Two electrons in an oblate quantum dot

Two electrons in a trap with frequencies 1, 1 and 1.2 have the relative Hamiltonian H = p² + ¼[x² + y² + 1.44z²] + λ/r on ℝ³, in oscillator units, with λ = 2. E₁ ≤ E₂ ≤ … are its singlet levels that are even in z, with angular momentum 0 about that axis.

Bounds, including ρ, are rounded outwards (lower ones down, upper ones up). Gaps come from the printed numbers.

At λ = 0, the levels 1.2(i + ½) + (j + 1), with i even and j = 0, 2, …, begin with 1.6 at (0, 0), 3.6 at (0, 2), 4 at (2, 0), 5.6 at (0, 4) and 6 at (2, 2). The tangent 2/r ≥ 3/1.98 − r²/1.98³ takes 0.5153 off each squared trap frequency, leaving modes 0.9616 and 0.6962. So E₁ ≥ 2.692 from 1.5152 + 0.5 × 0.9616 + 1 × 0.6962 and E₂ ≥ 4.084 from 1.5152 + 0.5 × 0.9616 + 3 × 0.6962.

Trial functions are rᵏ Y(l, m = 0) exp(−0.275r²), with θ the angle from the z axis and |l| ≤ k ≤ D. H sends rᵏ to [l(l + 1) − k(k + 1)]rᵏ⁻² + λrᵏ⁻¹ + (1.1k + 1.65)rᵏ + (−0.0525 + 0.11 cos²θ)rᵏ⁺², and between l = 0, 2 and 4, cos²θ has diagonal 1/3, 11/21, 39/77 and couplings √(4/45) and √(16/245).

Levels rise with λ, and if Eₙ₊₁ ≥ ρ, a state with mean η < ρ and variance σ² proves Eₙ ≥ η − σ²/(ρ − η). So start from E₅ ≥ 6, and raise λ while the Ritz value of E₄ (D = 28) stays under that.
λ | Ritz values just below η | η − σ²/(ρ − η) | from here on
0.7 | 2.14, 4.00, 4.38 | 5.9387 − (8.1×10⁻²⁶)/(6 − 5.9387) | E₄ ≥ 5.938

At λ = 2, take ρ = 5.938. On the lowest three Ritz vectors, each negative eigenvalue μ of H − ρ against (H − ρ)² gives one of Lehmann's lower bounds ρ + 1/μ, from E₃ down. E₁'s gap is relative to its Coulomb shift 1.40.
D | functions | E₃ | E₂ | E₁ | σ² for E₁ | gap | time
4 | 9 | [5.0770, 5.0817] | [4.6286, 4.6332] | [3.000741, 3.000752] | 3.0×10⁻⁵ | 0.00079% | 8 ms
6 | 16 | [5.081208, 5.081237] | [4.632070, 4.632106] | [3.000746861, 3.000746903] | 1.2×10⁻⁷ | 3.0×10⁻⁶% | 10 ms
For E₁ alone, ρ = 4.084 would have served too. E₁'s trial state has weights 0.9907, 0.0093 in l = 0, 2, and under 0.0001 in each other l.